The saturation field of the spin-(2, 1) Heisenberg comb with single-ion anisotropy and biquadratic exchange

Each cell n ∈ ℤ has spins aₙ and bₙ of lengths 2 and 1 (ħ = 1), and

H = H₀ − h Sᶻ_total, with H₀ = Σₙ [aₙ·aₙ₊₁ + 0.5 [aₙ·bₙ + (aᶻₙ)² + (bᶻₙ)²] − 0.1 (aₙ·aₙ₊₁)²].

Bracket h_sat, the least h at which the polarized state is a ground state.

Bounds and percentage ranges are rounded outwards (lower ends down, upper ends up), but values after ≈ are rounded to the nearest. Excesses come from the printed numbers.

The polarized state has ⟨H₀⟩ = 4 + 0.5 × 2 + 0.5 × 4 + 0.5 × 1 − 0.1 × 16 = 5.9 per cell. A magnon (one spin lowered by a step) of momentum k costs an eigenvalue of h + T, where the Hermitian matrix T has

T_aa = −4.4 + 2.4 cos k, T_bb = −1.5, T_ab = 0.5√2.

With u = cos k, det(h + T) = h² + 2.4uh − 5.9h − 3.6u + 6.1. This is (h − 1)(h − 2.5) at k = 0 and h² − 8.3h + 9.7 at k = π. Over all k, the largest root in h occurs at k = π. Below it a magnon lowers the energy, so h_sat ≥ h₁ = (83 + √3009)/20 ≈ 6.89272.

N magnons that change H₀ by E prove h_sat ≥ −E/N. A site named twice is lowered twice. On Bloch sums of the magnon pairs a₁a₁, a₁a₂, a₁a₃ and a₁a₄ with momentum 0, H₀ changes by [[−10.2, 1.8√6, 0, 0], [1.8√6, −9.1, 2.4, 0], [0, 2.4, −8.8, 2.4], [0, 0, 2.4, −8.8]], with lowest level at most −14.6510, so h_sat ≥ 7.3255, above h₁. Each row below limits the span from the first magnon to the last, in sites ordered a₁, b₁, a₂, …, which cramps the larger N.

N | greatest span | states | momentum | mean span | h_sat ≥ | above h₁?
2 | 48 | 98 | 0 | 1.6 | 7.4063 | yes
3 | 24 | 649 | π | 3.4 | 7.5496 | yes
4 | 12 | 885 | 0 | 5.8 | 7.5525 | yes
5 | 8 | 872 | π | 5.9 | 7.3973 | yes
6 | 6 | 662 | 0 | 5.3 | 6.8240 | no

The four magnons favour a₁a₂a₃a₄ (7.6%), a₁a₂a₃a₃ (6.5%) and a₁a₁a₂a₃ (6.5%), with the rest spread over other configurations. A matrix-product state of bond dimension 16 has ⟨H₀⟩ ≤ −0.41205 and ⟨Sᶻ⟩ ≥ 2.18037 per cell, which gives h_sat ≥ (5.9 + 0.41205)/(3 − 2.18037) ≥ 7.7010.

From above, H is the sum of the translates of

K = a₁·a₂ + (1/2) [a₁·b₁ + (bᶻ₁)²] + (1/4) [(aᶻ₁)² + (aᶻ₂)²] − (1/10) (a₁·a₂)² − h[(1/2) (aᶻ₁ + aᶻ₂) + bᶻ₁],

whose polarized state lies below all its states with 1, 2, 3 and 4 magnons beyond h ≈ 6.963, 8.1205, 8.114 and 7.183 respectively (no larger number needs more than the highest of these), so h_sat ≤ 8.121. Longer runs of sites, and added terms that cancel between translates, give these upper bounds:

best cluster tried of each length | equal shares | best terms added | excess over 7.7010 | time
a₁b₁a₂ | 8.121 | 8.083 | 5.0% | 0.1 s
a₁…b₂ | 8.079 | 8.079 | 4.9% | 0.2 s
a₁…a₃ | 9.039 | 7.950 | 3.2% | 3 s

So 7.7010 ≤ h_sat ≤ 7.950, which exceeds h₁ by 11.7 to 15.4%. The lower bound comes from the matrix-product state, and the upper from the row a₁…a₃, by separate certificates that are not printed.

With coupling g on (aₙ·aₙ₊₁)², and 2, 3 and 4 magnons kept within spans of only 32, 16 and 10 sites, which can understate or hide their binding:

g | h₁ | reached at | from 2 to 4 magnons | best upper bound on a₁…a₃
−0.05 | (99 + 11√41)/20 ≈ 8.4717 | k = π | not needed | 8.4718
−0.15 | (67 + √1569)/20 ≈ 5.3305 | k = π | 7.2717 (N = 4) | 7.8403
−0.2 | (51 + √641)/20 ≈ 3.8159 | k = π | 7.2429 (N = 4) | 7.9972
−0.3 | 2.5 | k = 0 | 7.5037 (N = 4) | 8.3609
−0.4 | 2.5 | k = 0 | 7.9169 (N = 4) | 8.7731